A sum of squares for the XY model in a field on an infinite chain with third-neighbour bonds

Each site has a spin ½ with Pauli matrices X, Y, Z, and a string is a product of these. H is the sum of h over all shifts of the site numbers. Enclose the ground-state energy per site, e₀, for
  (a) h = X₁X₂ − 2X₁X₄ − 3Y₁Y₂ − 2Y₁Y₄ − X₁
  (b) h = −X₁X₂ − X₁X₄ − 3Y₁Y₂ − 3Y₁Y₄ − 4X₁

Bounds are rounded outwards (lower ones down, upper ones up). Unless stated otherwise, percentages come from the rounded numbers as printed.

(a) Giving each term its own lowest eigenvalue, e₀ ≥ −9. The aim is to write the energy as a constant plus squares A†A, whose means cannot be negative. H is unchanged by shifts. Average the ground state over them, and write ≃ between operators that then have equal means. In A†A, two strings with real coefficients leave a cross term only if they commute, and a relative factor i reverses that. Take
  A₁ = 6 − 2Y₁Y₂ − 3X₂X₅ − 3Y₂Y₃ − X₂ − Y₂Y₄
    A₁² = 60 − 24Y₁Y₂ − 36X₂X₅ − 36Y₂Y₃ − 12X₂ − 12Y₂Y₄ + 12Y₁Y₃ + 4Y₁Y₄ + 6X₅ + 6Y₃Y₄ ≃ 60 − 54Y₁Y₂ − 36X₁X₄ − 6X₁ + 4Y₁Y₄
  A₂ = 11 + 4X₁X₂ − 9Y₂Y₅ − 2X₂
    A₂² = 222 + 88X₁X₂ − 198Y₂Y₅ − 44X₂ − 16X₁ ≃ 222 + 88X₁X₂ − 198Y₁Y₄ − 60X₁
Let W = 5A₁² + A₂², and compare it with the energy term by term:
operator | coefficient in W | in 90h
X₁X₂ | 88 | 90
X₁X₄ | 5·(−36) = −180 | −180
Y₁Y₂ | 5·(−54) = −270 | −270
Y₁Y₄ | 5·4 − 198 = −178 | −180
X₁ | 5·(−6) − 60 = −90 | −90
1 | 5·60 + 222 = 522 | 0
So 90h ≃ W − 522 + 2X₁X₂ − 2Y₁Y₄. As ⟨W⟩ ≥ 0 and no string's mean exceeds 1 in size, e₀ ≥ (−522 − 2 − 2)/90 = −263/45 ≥ −5.8445.

For an upper bound, take the state (unnormalized, with Z = 1 on ↑), repeated every two sites:
  (1 + 6i)|↑↑⟩ + 7|↑↓⟩ + 7|↓↑⟩ + (1 − 6i)|↓↓⟩ on sites 1 and 4, with ⟨X₁⟩ = ⟨X₄⟩ = ⟨X₁X₄⟩ = 7/43, ⟨Y₁⟩ = ⟨Y₄⟩ = −42/43, ⟨Y₁Y₄⟩ = 42/43
A term's mean is the product of its parts' means in the blocks. The terms of h and of its shift by 1 give e₀ ≤ [(7/43)·(7/43) − 2·(7/43) − 3·(−42/43)·(−42/43) − 2·(42/43) − 7/43 + (7/43)·(7/43) − 2·(7/43)·(7/43) − 3·(−42/43)·(−42/43) − 2·(−42/43)·(−42/43) − 7/43]/2 = −9464/1849 ≤ −5.1184.

Hence −5.8445 ≤ e₀ ≤ −5.1184, a gap of 14% of the trial energy's depth below the spectrum's mean (at 0). A ring of 12 sites gives −5.226 (uncertified). Of the unrounded lower bound's slack in that ring, in shares rounded to add up, the squares in turn hold 60%, 36%, and the leftover terms 4%.

(b) Term by term, e₀ ≥ −12. Average as before. Take
  A₁ = 10 − X₁X₄ − 3Y₁Y₄ − 3Y₃Y₄ − X₄X₅ − Y₄Y₅ − 5X₄ − Y₂Y₄
    A₁² = 147 − 20X₁X₄ − 60Y₁Y₄ − 60Y₃Y₄ − 20X₄X₅ − 20Y₄Y₅ − 100X₄ − 20Y₂Y₄ − 6Z₁Z₄ + 2X₁X₅ + 10X₁ + 18Y₁Y₃ + 6Y₁Y₅ + 6Y₁Y₂ + 6Y₃Y₅ + 6Y₂Y₃ − 2Z₄Z₅ + 10X₅ + 2Y₂Y₅ ≃ 147 − 20X₁X₄ − 58Y₁Y₄ − 68Y₁Y₂ − 20X₁X₂ − 80X₁ + 4Y₁Y₃ − 6Z₁Z₄ + 2X₁X₅ + 6Y₁Y₅ − 2Z₁Z₂
  A₂ = 3X₄ − 6iY₁Z₄ + 2iZ₄Y₅ + 3Z₁Z₄
    A₂†A₂ = 58 − 36Y₁Y₄ + 12Y₄Y₅ − 24Y₁Y₅ − 36X₁ ≃ 58 − 36Y₁Y₄ + 12Y₁Y₂ − 24Y₁Y₅ − 36X₁
  A₃ = 5 − X₁X₂ − 2Y₁Y₂ − 2X₂X₅ − 2X₂ + 2Z₂Z₃
    A₃² = 42 − 10X₁X₂ − 20Y₁Y₂ − 20X₂X₅ − 20X₂ + 20Z₂Z₃ − 4Z₁Z₂ + 4X₁X₅ + 4X₁ + 8X₅ ≃ 42 − 10X₁X₂ − 20Y₁Y₂ − 20X₁X₄ − 8X₁ + 16Z₁Z₂ + 4X₁X₅
Let W = 8A₁² + 2A₂†A₂ + A₃²:
operator | in W | in 180h
X₁X₂ | 8·(−20) − 10 = −170 | −180
X₁X₄ | 8·(−20) − 20 = −180 | −180
Y₁Y₂ | 8·(−68) + 2·12 − 20 = −540 | −540
Y₁Y₄ | 8·(−58) + 2·(−36) = −536 | −540
X₁ | 8·(−80) + 2·(−36) − 8 = −720 | −720
Y₁Y₃ | 8·4 = 32 | 0
Z₁Z₄ | 8·(−6) = −48 | 0
X₁X₅ | 8·2 + 4 = 20 | 0
Y₁Y₅ | 8·6 + 2·(−24) = 0 | 0
Z₁Z₂ | 8·(−2) + 16 = 0 | 0
1 | 8·147 + 2·58 + 42 = 1334 | 0
So 180h ≃ W − 1334 − 10X₁X₂ − 4Y₁Y₄ − 32Y₁Y₃ + 48Z₁Z₄ − 20X₁X₅. Thus e₀ ≥ (−1334 − 10 − 4 − 32 − 48 − 20)/180 = −362/45 ≥ −8.0445.

For an upper bound, take the state, repeated every two sites:
  (2 − 3i)|↑↑⟩ + 4|↑↓⟩ + 4|↓↑⟩ + (2 + 3i)|↓↓⟩ on sites 2 and 3, with ⟨X₂⟩ = ⟨X₃⟩ = 16/29, ⟨Y₂⟩ = ⟨Y₃⟩ = 24/29, ⟨X₂X₃⟩ = 11/29, ⟨Y₂Y₃⟩ = 21/29
The terms of h and of its shift by 1 give e₀ ≤ [−(16/29)·(16/29) − (16/29)·(16/29) − 3·(24/29)·(24/29) − 3·(24/29)·(24/29) − 4·(16/29) − 11/29 − (16/29)·(16/29) − 3·(21/29) − 3·(24/29)·(24/29) − 4·(16/29)]/2 = −5905/841 ≤ −7.0214.

Hence −8.0445 ≤ e₀ ≤ −7.0214, a gap of 15% of the trial energy's depth below the spectrum's mean (at 0). A ring of 12 sites gives −7.176. The squares hold 38%, 8%, 7%, and the leftover terms 47%.